Bounding an observable with 2-RDM conditions: one N=O bond and two lone pairs of the molecule CC(O)N=O

The molecule C₂H₅NO₂ (SMILES CC(O)N=O, with its heavy atoms numbered from the left). Bond lengths in Å: N–O5 1.22. We keep 8 electrons in 6 delocalized RHF/6-31G orbitals, named by their main parts, and freeze the other 32. Filled in the mean field: 1 = σ(N–O5) + s(O5), 2 = σ(N–O5) − s(O5), 3 = π(N–O5), 4 = p(O5). Empty: 5 = π*(N–O5), 6 = σ*(N–O5).

H = Σ h_pq E_pq + ½ Σ (pq|rs)(E_pq E_rs − δ_qr E_ps), where E_pq = a_p†a_q + b_p†b_q, and a and b annihilate up and down electrons. Our bounds are for this finite model, defined by these rounded integrals, with h_pq = h_qp, (pq|rs) = (qp|rs) = (rs|pq) and all others zero. Repulsion integrals under 4 were replaced by their mean field. All energies are in millihartree.
h11 = −5988, h22 = −5154, h33 = −4558, h44 = −5097, h55 = −3924, h66 = −4171, h12 = 29, h14 = −14, h16 = 677, h24 = −4, h26 = 329, h35 = 806, h46 = 24
(11|11) = 812, (11|22) = 663, (11|33) = 629, (11|44) = 707, (11|55) = 584, (11|66) = 744, (22|22) = 756, (22|33) = 570, (22|44) = 682, (22|55) = 527, (22|66) = 626, (33|33) = 571, (33|44) = 575, (33|55) = 550, (33|66) = 594, (44|44) = 788, (44|55) = 503, (44|66) = 614, (55|55) = 606, (55|66) = 615, (66|66) = 769
(12|12) = 120, (13|13) = 94, (14|14) = 115, (15|15) = 43, (16|16) = 141, (23|23) = 41, (24|24) = 62, (25|25) = 41, (26|26) = 116, (34|34) = 25, (35|35) = 182, (36|36) = 29, (45|45) = 16, (46|46) = 32, (56|56) = 40
(11|12) = 63, (11|16) = −120, (11|24) = 5, (11|26) = −7, (11|35) = −102, (11|46) = −5, (22|12) = −64, (22|16) = −57, (22|26) = −91, (22|35) = −136, (33|12) = 10, (33|16) = −62, (33|26) = −4, (33|35) = −69, (33|46) = −4, (44|12) = −62, (44|14) = 14, (44|16) = −145, (44|24) = −5, (44|26) = −85, (44|35) = −171, (44|46) = −7, (55|12) = 48, (55|26) = 51, (55|35) = 31, (66|12) = 94, (66|16) = −47, (66|26) = 41, (66|35) = −16, (66|46) = −6
(12|16) = 30, (12|26) = 88, (12|35) = 90, (12|46) = −4, (13|15) = −41, (13|23) = −20, (13|25) = 47, (13|36) = −15, (13|56) = 44, (14|24) = −55, (14|26) = −4, (14|46) = −44, (15|23) = 32, (15|25) = −17, (15|36) = 27, (15|56) = −4, (16|26) = 78, (16|35) = 111, (23|25) = −22, (23|36) = 10, (23|56) = 11, (24|46) = 5, (25|36) = 7, (25|56) = 20, (26|35) = 106, (34|45) = −19

We want two-sided bounds on A = E53, the one-electron density matrix element between π(N–O5) and π*(N–O5), in the lowest singlet. Which conditions matter for it? The variational 2-RDM (two-electron reduced density matrix) lower bound, or bootstrap, is a semidefinite program. Its unknowns are the one- and two-body moments (expectation values), and it minimizes ⟨H⟩ under conditions that the true state meets. The moments that it finds, the minimizer, need not be those of any state. They can be taken real, and averaged over spin rotations and the changes of orbitals' signs that leave H unchanged. We start with the sum rules ⟨N⟩ = 8, ⟨E_pq N⟩ = 8⟨E_pq⟩ and ⟨S²⟩ = 0, and with ⟨O†O⟩ ≥ 0 for every O that removes two electrons (the P condition), adds two (Q) or moves one (G). To bound A, we minimize ⟨A⟩ or ⟨−A⟩ instead, with the ceiling ⟨H⟩ ≤ −24364.22, which is just above the energy of the trial state. At each step we try further conditions, going on to larger ones, up to a limit, if none gains much. We shortlist them by their results, and from that list keep the cheapest that narrows the range at least two thirds as much as the best. Tables also give the gain in the energy bound.

For orbital 1, say, α1 = a1†a1, β1 = b1†b1, α1′ = 1 − α1, n1 = E11, m1 = 2 − n1, S1 is its spin, and z1 and s1 project on zero and single occupation. A configuration lists the number of electrons in each orbital. We compare with a trial state, here the lowest singlet eigenvector, at −24364.224. Its main configurations, with their weights rounded down, are 222200 93.9%, 220220 3.5%, 211211 0.88%, 121211 0.51%, 221210 0.36%, 202202 0.19%. Numbers are computed in floating point unless they are called proved. Proved bounds are rounded outwards. Unproved energies and gains can be off by 1 in their last digit, as we round them so that they add up. Working uses the printed numbers, an expectation value given without working uses the unrounded moments, and a 0 may be a small number rounded.

The trial state has ⟨A⟩ = 0.0652. Adding λA to H, made Hermitian, would change its energy by λ⟨A⟩ − ½χλ² to second order, with χ = 1.26 per hartree. So actual states with a small extra energy g can shift ⟨A⟩ by about √(2χg). P, Q and G bound the energy by −24367.404, which is g = 3.184 below the ceiling, and that suggests a range of ±0.0896. Diagonalizing H + λA for all λ shows that actual singlet states within that g shift it by −0.0913 and +0.0882 at most.

Step 1. The range is −0.0241 to 0.1537, a width of 0.1778. We always look at the end that is further from the trial state's value. Here that is the lower end, the minimizer of ⟨A⟩. We show a few of the moments, rounded, in units of 10⁻⁵. We mostly pick ones that differ a lot from the trial state's, or that A or a test below depends on.
moment | meaning | trial state | minimizer
m3 | holes in π(N–O5) | 9059 | 8540
z4 | p(O5) empty | 38 | 69
S3·S5 | spin correlation of π(N–O5) and π*(N–O5) | −1174 | −720
S4·S5 | spin correlation of p(O5) and π*(N–O5) | 0 | −57
E53 | an electron from π(N–O5) to π*(N–O5) | 6517 | −2407
E53m3 | an electron from π(N–O5) to π*(N–O5), times holes in π(N–O5) | −1885 | −264
E62E53 | electrons from orbital 2 to σ*(N–O5) and from π(N–O5) to π*(N–O5) | −18058 | −19678
Against the trial state, the minimizer changes the terms of H that move no electrons by +0.85. Among the others, it saves most on moving two electrons from orbital 2 and π(N–O5) to π*(N–O5) and σ*(N–O5) (−3.29), then a pair from orbital 1 to σ*(N–O5) (−1.92), then a pair from orbital 2 to σ*(N–O5) (−1.35).

In the first two steps we search separately for broken equations ⟨[H, E_pq]⟩ = 0, and may reserve a numbered test for one of them, even if other kinds of test promise more. To find the other numbered tests, we scan thousands of simple inequalities at the minimizer, and pick a few that it breaks, favouring short ones with a large estimated gain.

(1) An eigenstate's energy doesn't change to first order when π(N–O5) is rotated into π*(N–O5), so ⟨[H, E53]⟩ = 0. We write out the commutator's largest terms, with the moments as plain numbers, and add the others last.
⟨[H, E53]⟩ = ⟨100 E53² + 717 E53 + 55 E62E53 − 50 m3n5 + 62 E61E53 + 68 m3 − 138 z3 + …⟩ = 100(−0.36015) + 717(−0.02407) + 55(−0.19678) − 50(0.15992) + 62(−0.12706) + 68(0.0854) − 138(0.0368) + 16.198 ≈ −63.043, which is impossible.

(2) W = 3 S4·S5 + 2 S3·S4 vanishes unless p(O5) has an unpaired electron. If only orbital 5 has one too, W ≥ −9/4, and if only 3 has, W ≥ −3/2. If both have, W is 5/4 in the quartet and −5/4 ± ½√7 in the doublets. So, rounding down, W ≥ −(21/8) s4.
⟨(21/8) s4 + 3 S4·S5 + 2 S3·S4⟩ = (21/8)(45) + 3(−57) + 2(−18) ≈ −89, which is impossible. The trial state gives 1.4.

Erdahl's T2 condition is ⟨O†O + OO†⟩ ≥ 0 for any sum O of products of a creator followed by two annihilators. The three-body terms cancel.
(3) This tests the amplitude for moving an electron from π(N–O5) to π*(N–O5) with the T2 operators u = b4†a3a4 and v = b4†a4a5, writing (u,v) for ⟨u†v + vu†⟩.
(u,u) = ⟨α3α4β4′ + α3′α4′β4⟩ = ⟨β4′ + α3′α4′ − α3′β4′ − α4′β4′⟩ = 91 + 6 − 18 − 69 = 10
(v,v) = ⟨α4β4′α5 + α4′β4α5′⟩ = ⟨α4′ − α4′β4′ − α4′α5 + β4′α5⟩ = 91 − 69 − 70 + 32 = −16, which is already impossible
(u,v) = ⟨a5†a3α4′ − a5†a3β4′⟩ = −11 − (−32) = 21
For O = u − v, (O,O) = 10 + (−16) − 2(21) = −48, which is impossible. The trial state gives 0.5.

T1 is like T2, but for products of three annihilators. T2′ extends T2 by letting each of its two squares add its own single annihilators, on any of the same orbitals, to O. Braces limit O to some orbitals. Three sets in braces give the orbitals for each of O's three factors. Doublet or quartet limits O to that spin. We can ask that a few orbitals have a positive reduced density matrix, with only the electron numbers and spins that the other orbitals can complete. Its higher moments are new unknowns, shared with any other condition on those orbitals. The Brillouin conditions are ⟨[H, E_pq]⟩ = 0, which holds in any eigenstate.
A condition's cost is its number of Lagrange multipliers: one for an equation or inequality, and r(r + 1)/2 for each spin block with r rows, which makes 2034 for P, Q and G.
To search for good orbitals for a type of condition, we estimate the gains of many choices for the end that we look at, solve with up to three of the most promising, and list the best for that end. Other candidates may just take the orbitals of a numbered test. In all we solve with 12 conditions, and list 8.
condition | cost | energy gain | least ⟨A⟩ | greatest ⟨A⟩ | width
(1) alone | 1 | 0.000 | 0.0206 | 0.1098 | 0.0892
T2 on {4}†{4}{3,5} | 13 | 0.033 | −0.0233 | 0.1534 | 0.1767
Brillouin conditions | 15 | 0.000 | 0.0406 | 0.0936 | 0.0530
T1 on {3}{3,5}{1,2,6} | 51 | 0.165 | −0.0219 | 0.1518 | 0.1737
T2′ on {4,5} | 81 | 0.016 | −0.0237 | 0.1536 | 0.1773
density matrix of {3,4,5} | 91 | 0.033 | −0.0233 | 0.1534 | 0.1767
T2′ on {3,6}†{3}{2,5} | 146 | 0.000 | −0.0239 | 0.1537 | 0.1776
quartet T2 on {3,5,6}†{1,5,6}{2,5,6} | 171 | 0.505 | −0.0170 | 0.1474 | 0.1644
The Brillouin conditions close 0% of the energy gap, but 70% of the range. We keep (1) alone.

Step 2. We look at the upper end, the minimizer of ⟨−A⟩.
moment | meaning | trial state | minimizer
n5 | electrons in π*(N–O5) | 9221 | 11356
z4 | p(O5) empty | 38 | 71
E53 | an electron from π(N–O5) to π*(N–O5) | 6517 | 10979
E62 | an electron from orbital 2 to σ*(N–O5) | −1785 | −7202
E53² | a pair from π(N–O5) to π*(N–O5) | −36819 | −40453

(4) An eigenstate's energy doesn't change to first order when orbital 2 is rotated into σ*(N–O5), so ⟨[H, E62]⟩ = 0.
⟨[H, E62]⟩ = ⟨1180 E62 + 406 E53 + 120 E62E53 + 132 E62² − 90 E61E53 + 82 n5 + 141 E61 + …⟩ = 1180(−0.07202) + 406(0.10979) + 120(−0.18704) + 132(−0.0949) − 90(−0.12886) + 82(0.11356) + 141(−0.04752) + 7.702 ≈ −53.469, which is impossible.

(5) The spin of orbital 1 can couple to p(O5) only while that holds one electron, and S1·S4 is −¾ in a singlet and ¼ in a triplet. So S1·S4 ≤ ¼ s4.
⟨¼ s4 − S1·S4⟩ = ¼(4) − 14 = −13, which is impossible. The trial state gives 0.1.

We solve with 13 conditions, and list 7.
condition | cost | energy gain | least ⟨A⟩ | greatest ⟨A⟩ | width
(4) alone | 1 | 0.000 | 0.0324 | 0.0998 | 0.0674
Brillouin conditions | 15 | 0.000 | 0.0406 | 0.0936 | 0.0530
density matrix of {1,4} | 15 | 0.030 | 0.0206 | 0.1095 | 0.0889
(5) for every choice of orbitals | 30 | 0.029 | 0.0206 | 0.1096 | 0.0890
T2 on {1,4} | 39 | 0.014 | 0.0206 | 0.1096 | 0.0890
quartet T2 on {2,3,5,6}†{3,6}{5,6} | 78 | 0.053 | 0.0209 | 0.1093 | 0.0884
quartet T1 | 210 | 0.000 | 0.0206 | 0.1098 | 0.0892
We keep the Brillouin conditions.

Step 3. We look at the upper end, the minimizer of ⟨−A⟩.
moment | meaning | trial state | minimizer
m3 | holes in π(N–O5) | 9059 | 12178
n5 | electrons in π*(N–O5) | 9221 | 12521
z4 | p(O5) empty | 38 | 78
E53 | an electron from π(N–O5) to π*(N–O5) | 6517 | 9359
E53² | a pair from π(N–O5) to π*(N–O5) | −36819 | −43529

(6) W = S4·S5 − 3 S1·S4 vanishes unless p(O5) has an unpaired electron. If only orbital 5 has one too, W ≥ −¾, and if only 1 has, W ≥ −¾. If both have, W is −½ in the quartet and ½ ± ½√13 in the doublets. So, rounding down, W ≥ −(11/8) s4.
⟨(11/8) s4 + S4·S5 − 3 S1·S4⟩ = (11/8)(6) + (−6) − 3(16) ≈ −46, which is impossible. The trial state gives 0.7.

(7) The spin of p(O5) can't pair fully with π(N–O5), π*(N–O5) and σ*(N–O5) at once. They have spin j ≤ 3/2, and its product with a spin ½ is at least −(j + 1)/2. So S4·(S3 + S5 + S6) ≥ −(5/4) s4.
⟨(5/4) s4 + S3·S4 + S4·S5 + S4·S6⟩ = (5/4)(6) + (−18) + (−6) + 0 = −16.5, which is impossible. The trial state gives 0.3.

We solve with 23 conditions, and list 10. From a long list like this one we also drop some at random, but never the best of all for that end.
condition | cost | energy gain | least ⟨A⟩ | greatest ⟨A⟩ | width
(6) alone | 1 | 0.037 | 0.0407 | 0.0934 | 0.0527
(7) alone | 1 | 0.013 | 0.0406 | 0.0935 | 0.0529
quartet T1 on {1,2,3,4,5} | 55 | 0.000 | 0.0406 | 0.0936 | 0.0530
density matrix of {1,2,6} | 91 | 0.348 | 0.0414 | 0.0918 | 0.0504
(6) for every choice of orbitals | 120 | 0.037 | 0.0407 | 0.0934 | 0.0527
T1 on {2,3,5,6} | 220 | 0.120 | 0.0416 | 0.0926 | 0.0510
T2′ on {1,2,6}†{3,5}{3,5} | 259 | 0.271 | 0.0418 | 0.0915 | 0.0497
T2′ on {1,2,6} | 606 | 0.186 | 0.0411 | 0.0923 | 0.0512
T1 on {1,2,3,5,6} | 875 | 0.922 | 0.0461 | 0.0882 | 0.0421
quartet T2 on {1,2,3,5,6} | 1275 | 1.897 | 0.0507 | 0.0818 | 0.0311
We keep quartet T2 on {1,2,3,5,6}.

Step 4. We look at the upper end, the minimizer of ⟨−A⟩. The unit is now 10⁻⁴.
moment | meaning | trial state | minimizer
m3 | holes in π(N–O5) | 906 | 1079
n5 | electrons in π*(N–O5) | 922 | 1107
E53 | an electron from π(N–O5) to π*(N–O5) | 652 | 818
E53² | a pair from π(N–O5) to π*(N–O5) | −3682 | −4065
E61E53 | electrons from orbital 1 to σ*(N–O5) and from π(N–O5) to π*(N–O5) | −1253 | −1317

We solve with 25 conditions, and list 10.
condition | cost | energy gain | least ⟨A⟩ | greatest ⟨A⟩ | width
density matrices of {1,2,4}, {3,4,6} and {4,5,6} | 273 | 0.043 | 0.0508 | 0.0816 | 0.0308
density matrix of {1,2,3,6} | 507 | 0.064 | 0.0509 | 0.0813 | 0.0304
T2′ on {1,2,4} | 606 | 0.000 | 0.0507 | 0.0818 | 0.0311
T1 on {1,2,4,5,6} | 875 | 0.006 | 0.0507 | 0.0818 | 0.0311
density matrices of {1,2,3,6} and {1,2,5,6} | 1014 | 0.070 | 0.0510 | 0.0813 | 0.0303
quartet T2 on {1,2,4,5,6}†{1,4,5,6}{3,4,5,6} | 1275 | 0.015 | 0.0507 | 0.0817 | 0.0310
all of T1 | 2695 | 0.087 | 0.0511 | 0.0813 | 0.0302
T2′ on {1,2,3,5} | 2928 | 0.000 | 0.0507 | 0.0817 | 0.0310
T2′ on {1,2,3,5,6}†{3,5,6}{1,2,3,5,6} | 7705 | 0.891 | 0.0568 | 0.0743 | 0.0175
T2 on {1,2,3,4,5,6}†{3,5,6}{1,3,4,5,6} | 9486 | 0.268 | 0.0517 | 0.0798 | 0.0281
We keep T2′ on {1,2,3,5,6}†{3,5,6}{1,2,3,5,6}.

For comparison, we add whole conditions to P, Q and G in place of ours.
condition | cost | energy gap | width | width with the Brillouin conditions too
all of T1 | 2695 | 1.740 | 0.1321 | 0.0368
all of T2′ | 30201 | 0.084 | 0.0298 | 0.0084

For the conditions that we kept, the Lagrange multipliers write A and −A as constants plus terms with nonnegative expectation values (sum-of-squares certificates, too long to print). Rounding them and the trial state, checking in exact arithmetic and rounding the result outwards proves 0.0567 ≤ ⟨A⟩ ≤ 0.0744.